Quantum Max Cut on a graph with 10 vertices and 12 edges

On 10 qubits, hᵢⱼ = (1 − SWAPᵢⱼ)/2 projects on a singlet. Bound the top eigenvalue λ of Σ hᵢⱼ over the 12 edges 1–2, 2–3, 2–10, 3–4, 3–7, 4–5, 4–9, 6–7, 7–8, 8–9, 8–10, 9–10.

Bounds are rounded outwards (lower ones down, upper ones up). Percentages come from the printed bounds, and the share of λ that the matching achieves is rounded down.

Any state's score bounds λ from below. A maximum cut, {1,3,5,7,9,10} | {2,4,6,8}, misses 3–7, 9–10, and scores 10/2 as a product state. Singlets on the matching 2–10, 4–5, 6–7, 8–9 leave 1/4 on the other edges, and score 4 + 8/4 = 6.

From above, a star of d edges has Σh ≤ (d+1)/2, so the positive parts of 2⟨h⟩ − 1 form a fractional matching. Its dual, yᵢ + yⱼ ≥ 1 with y = 1 on {2,4,7} and 1/2 on {8,9,10} (0 elsewhere), gives λ ≤ (12 + 4.5)/2 = 8.25.

Squares of Hermitian operators are nonnegative, and expand by h² = h and {hᵢⱼ, hᵢₖ} = (hᵢⱼ + hᵢₖ − hⱼₖ)/2. Images are under the 6 symmetries generated by (4 7)(5 6)(8 9) and (1 5)(2 4)(9 10).
  (2 − (h₁,₂ + h₂,₃ + h₂,₁₀))² = 4 − 2(h₁,₂ + h₂,₃ + h₂,₁₀) − 0.5(h₁,₃ + h₁,₁₀ + h₃,₁₀), weight 3, 3 images
  (3 − 2(h₈,₉ + h₈,₁₀ + h₉,₁₀))² = 9 − 6(h₈,₉ + h₈,₁₀ + h₉,₁₀), weight 1
The weighted sum is ≥ 0, with constant 3×3×4 + 9 = 45. Dropping non-edges, each coefficient of −h should reach 6:
  1–2, 4–5, 6–7: 3×2 = 6
  2–3, 3–4, 3–7: 3×2 = 6
  2–10, 4–9, 7–8: 3×2 = 6
  8–9, 8–10, 9–10: 6
So λ ≤ 45/6 = 7.5.

Diagonalization certifies 7.0267 ≤ λ ≤ 7.0268. Measured from the lower end, the stars are 17% off and these squares 6.7%. At level k of a hierarchy, a semidefinite program finds the best sum of squares of degree-k polynomials in Paulis or swaps:
  Pauli level 1 (12 moments): λ ≤ 9.7264, 38% off
  swap level 1 (132 moments): λ ≤ 7.2409, 3.0% off
  Pauli level 2 (132 moments, 0.1 s): λ ≤ 7.1512, 1.8% off
  swap level 1 plus products of two edges (295 moments, 0.2 s): λ ≤ 7.0431, 0.23% off

Uncertified ⟨h⟩ at swap level 1 (in brackets, one of several top eigenstates, symmetrized), for one edge of each symmetry class: 0.71 (0.79) on 1–2, 0.58 (0.53) on 2–3, 0.63 (0.54) on 2–10, 0.50 (0.48) on 8–9.

Total spin 5 scores 0. For each lower total spin S, the top eigenvalue, and its bound from swap level 1 with ⟨hS²⟩ = S(S+1)⟨h⟩ imposed:
  S = 4, irrep [9,1], dimension 10 − 1 = 9: 2.5; bound 2.600
  S = 3, irrep [8,2], dimension 45 − 10 = 35: 4.613; bound 4.932
  S = 2, irrep [7,3], dimension 120 − 45 = 75: 6.359; bound 6.571
  S = 1, irrep [6,4], dimension 210 − 120 = 90: 7.027; bound 7.240
  S = 0, irrep [5,5], dimension 252 − 210 = 42: 6.761; bound 7.125
Only S = 0 and 1 have bounds reaching λ.

By the printed squares alone, the matching achieves 6/7.5 ≥ 80.0% of λ.